A quantum Hall bilayer at total filling 2/5 of the lowest Landau level, with softened Coulomb repulsion

Spin-polarized electrons, half in each of two infinite planes, are confined to the lowest Landau level, at total filling ν = 2/5, with no tunnelling. Lengths are in magnetic lengths ℓ, and energies in e²/ℓ. The Coulomb law is softened over a length 2. The pair potential is v(r) = 1/√(r² + 4), with transform v̂(k) = 2π exp(−2k)/k. Between the layers it is v_o = v(√(r² + d²)), for separations d = 0.3, 0.6 and 3. We bound ε, the least interaction energy per particle less the uniform mean field, in this projected model.

Bounds are rounded outwards: lower ones and their terms down, and upper ones (the trial states' energies) up. Gaps and percentages come from the printed numbers.

A particle has on average aₘ ≥ 0 partners of relative angular momentum m in its own layer, and bₘ ≥ 0 in the other. The guiding centres Rⱼ have three nonnegative structure factors s = ⟨|Σⱼσⱼ exp(ik·Rⱼ)|²⟩/N, averaged over angles. In s₊, σ = 1 and the mean density's peak is removed; in s₋, σ = ±1 by layer; and in sₓ, σ flips the layer. With [f] = ∫s f exp(−x/2) dx, x = k² and Laguerre's Lₘ(x),

aₘ = 2/5 − 2(−1)ᵐ + ([Lₘ]₊ + [Lₘ]₋)/2, bₘ = 2/5 + ([Lₘ]₊ − [Lₘ]₋)/2, [Lₘ]ₓ = (−1)ᵐ(2 − bₘ).

The last relation holds because swapping a pair's labels is, by the statistics, swapping its positions. Likewise aₘ = 0 for even m. With U_± = (v̂ ± v̂_o)/(8π), ε = ε₀ + ([U₊]₊ + [U₋]₋)/2, where ε₀ = −½∫(U₊ + U₋) exp(−x/2) dx = −0.21069, rounded down. Since s ≥ 0, any W ≤ U has [W] ≤ [U], and any Y ≥ 0 has [Y] ≥ 0. A certificate is a W whose moment the constraints bound from below. Interval arithmetic proves each inequality for all x > 0.

d = 0.3.
W₊ = 0.0268L₀ + 0.008625L₁ + 0.00199L₂ + 0.00028L₃ = 0.037695 − 0.013445x + 0.00283x²/2 − 0.00028x³/6 ≤ U₊
W₋ = 0.00087L₀ + 0.000435L₁ + 0.00017L₂ + 0.00007L₃ = 0.001545 − 0.000985x + 0.00038x²/2 − 0.00007x³/6 ≤ U₋
Y = 0.00001L₀ ≥ 0

x | 0.5 | 1.2 | 2 | 3.1 | 4 | 6.8 | 12.9
U₊ | 0.1706 | 0.0504 | 0.0206 | 0.0082 | 0.0045 | 0.0010 | 0.0001
W₊ | 0.0313 | 0.0235 | 0.0161 | 0.0082 | 0.0036 | −0.0030 | −0.0005
U₋ | 0.0013 | 0.0006 | 0.0003 | 0.0002 | 0.0001 | 0.00003 | 4×10⁻⁶
W₋ | 0.0011 | 0.0006 | 0.0002 | −0.00003 | −0.0001 | −0.00004 | −0.0046
Y | 0.00001 | 0.00001 | 0.00001 | 0.00001 | 0.00001 | 0.00001 | 0.00001

So [W₊]₊ + [W₋]₋ − [Y]ₓ = 0.04082 − 0.07539ν + 0.02594b₀ + 0.00906a₁ + 0.00819b₁ + 0.00182b₂ + 0.00035a₃ + 0.00021b₃, and ε ≥ −0.21069 + 0.00533 = −0.20536.

d = 0.6.
W₊ = 0.02566L₀ + 0.0083L₁ + 0.00193L₂ + 0.000275L₃ = 0.036165 − 0.012985x + 0.002755x²/2 − 0.000275x³/6 ≤ U₊
W₋ = 0.00333L₀ + 0.00166L₁ + 0.00067L₂ + 0.000275L₃ = 0.005935 − 0.003825x + 0.001495x²/2 − 0.000275x³/6 ≤ U₋
Y = 0.00001L₀ ≥ 0

x | 0.5 | 1.2 | 2 | 3.1 | 4 | 6.9 | 12.8
U₊ | 0.1667 | 0.0487 | 0.0197 | 0.0078 | 0.0042 | 0.0009 | 0.0001
W₊ | 0.0300 | 0.0225 | 0.0153 | 0.0078 | 0.0033 | −0.0029 | −0.0005
U₋ | 0.0052 | 0.0023 | 0.0012 | 0.0006 | 0.0004 | 0.0001 | 0.00001
W₋ | 0.0042 | 0.0023 | 0.0009 | −0.0001 | −0.0003 | 0.0001 | −0.0167
Y | 0.00001 | 0.00001 | 0.00001 | 0.00001 | 0.00001 | 0.00001 | 0.00001

So [W₊]₊ + [W₋]₋ − [Y]ₓ = 0.04214 − 0.07233ν + 0.02234b₀ + 0.00996a₁ + 0.00664b₁ + 0.00126b₂ + 0.00055a₃, and ε ≥ −0.21069 + 0.00660 = −0.20409.

d = 3.
W₊ = 0.029L₀ + 0.0125L₁ + 0.0045L₂ + 0.0015L₃ = 0.0475 − 0.026x + 0.009x²/2 − 0.0015x³/6 ≤ U₊
W₋ = 0.026L₀ + 0.0125L₁ + 0.0045L₂ + 0.0015L₃ = 0.0445 − 0.026x + 0.009x²/2 − 0.0015x³/6 ≤ U₋

x | 0.5 | 1 | 1.6 | 2 | 3 | 4 | 7.6 | 7.7
U₊ | 0.1136 | 0.0406 | 0.0178 | 0.0115 | 0.0048 | 0.0024 | 0.0004 | 0.0004
W₊ | 0.0356 | 0.0258 | 0.0164 | 0.0115 | 0.0033 | −0.0005 | 0.0001 | −0.00003
U₋ | 0.0583 | 0.0270 | 0.0137 | 0.0094 | 0.0042 | 0.0022 | 0.0004 | 0.0003
W₋ | 0.0326 | 0.0228 | 0.0134 | 0.0085 | 0.0003 | −0.0035 | −0.0029 | −0.0030

So [W₊]₊ + [W₋]₋ = 0.072 − 0.095ν + 0.003b₀ + 0.025a₁ + 0.003a₃, and ε ≥ −0.21069 + 0.01700 = −0.19369.

Upper bounds come from Hartree–Fock states. In a coherent one every electron is in the layers' even superposition, and in a staggered one each layer has its own shifted copy of the pattern.

State | d = 0.3 | d = 0.6 | d = 3
coherent uniform occupation | −0.0839 | −0.0829 | −0.0681
coherent stripes | −0.1786 (period 4.7) | −0.1768 (period 4.7) | −0.1488 (period 4.9)
coherent triangular Wigner crystal | −0.1878 | −0.1859 | −0.1558
coherent triangular crystal of 2-particle bubbles | −0.1834 | −0.1817 | −0.1533
staggered stripes | −0.1783 (period 9.3) | −0.1763 (period 9.1) | −0.1595 (period 6.1)
staggered triangular Wigner crystal | −0.1839 | −0.1835 | −0.1796
staggered square Wigner crystal | −0.1875 | −0.1868 | −0.1795

Optimized lower bounds follow, first from the pair constraints up to a given m, and last with one group of them left out.

Constraints | d = 0.3 | d = 0.6 | d = 3 | Time
s ≥ 0 alone | −0.2107 | −0.2107 | −0.2107 | –
m ≤ 1 | −0.2062 | −0.2056 | −0.2003 | 0.08 s
m ≤ 3 | −0.2054 | −0.2041 | −0.1932 | 0.1 s
m ≤ 5 | −0.2054 | −0.2041 | −0.1911 | 0.2 s
m ≤ 7 | −0.2053 | −0.2041 | −0.1908 | 0.2 s
m ≤ 11 | −0.2052 | −0.2039 | −0.1908 | 0.3 s
m ≤ 15 | −0.2051 | −0.2038 | −0.1908 | 0.5 s
m ≤ 19 | −0.2051 | −0.2038 | −0.1907 | 0.7 s
m ≤ 19 without the statistics' zeros | −0.2052 | −0.2038 | −0.1908 | –
m ≤ 18 without aₘ ≥ 0 | −0.2084 | −0.2080 | −0.2063 | –
m ≤ 19 without bₘ ≥ 0 | −0.2101 | −0.2085 | −0.1917 | –
m ≤ 19 without sₓ ≥ 0 | −0.2051 | −0.2038 | −0.1907 | –

With gaps relative to the best trial energy:
At d = 0.3, −0.2051 ≤ ε ≤ −0.1878 (9.2%).
At d = 0.6, −0.2038 ≤ ε ≤ −0.1868 (9.1%).
At d = 3, −0.1907 ≤ ε ≤ −0.1796 (6.2%).

The first amplitudes at the relaxations' optima are uncertified, and 0 means under 0.0005.

m | 0 | 1 | 2 | 3 | 4 | 5 | 6 | 7
pseudopotential Vₘ in a layer | 0.379 | 0.311 | 0.267 | 0.237 | 0.215 | 0.198 | 0.184 | 0.173
d = 0.3, Vₘ across | 0.376 | 0.309 | 0.266 | 0.236 | 0.214 | 0.197 | 0.184 | 0.173
d = 0.3, aₘ | 0 | 0 | 0 | 0.04 | 0 | 1.88 | 0 | 0
d = 0.3, bₘ | 0 | 0 | 0 | 0.81 | 3.44 | 0 | 0 | 0
d = 0.6, Vₘ across | 0.369 | 0.305 | 0.263 | 0.234 | 0.213 | 0.196 | 0.183 | 0.172
d = 0.6, aₘ | 0 | 0 | 0 | 0 | 0 | 1.90 | 0 | 0
d = 0.6, bₘ | 0 | 0 | 0 | 0.86 | 3.40 | 0 | 0 | 0
d = 3, Vₘ across | 0.247 | 0.223 | 0.205 | 0.191 | 0.179 | 0.169 | 0.160 | 0.153
d = 3, aₘ | 0 | 0 | 0 | 0 | 0 | 0 | 0 | 1.47
d = 3, bₘ | 0 | 0 | 0 | 3.34 | 0.10 | 0 | 0 | 0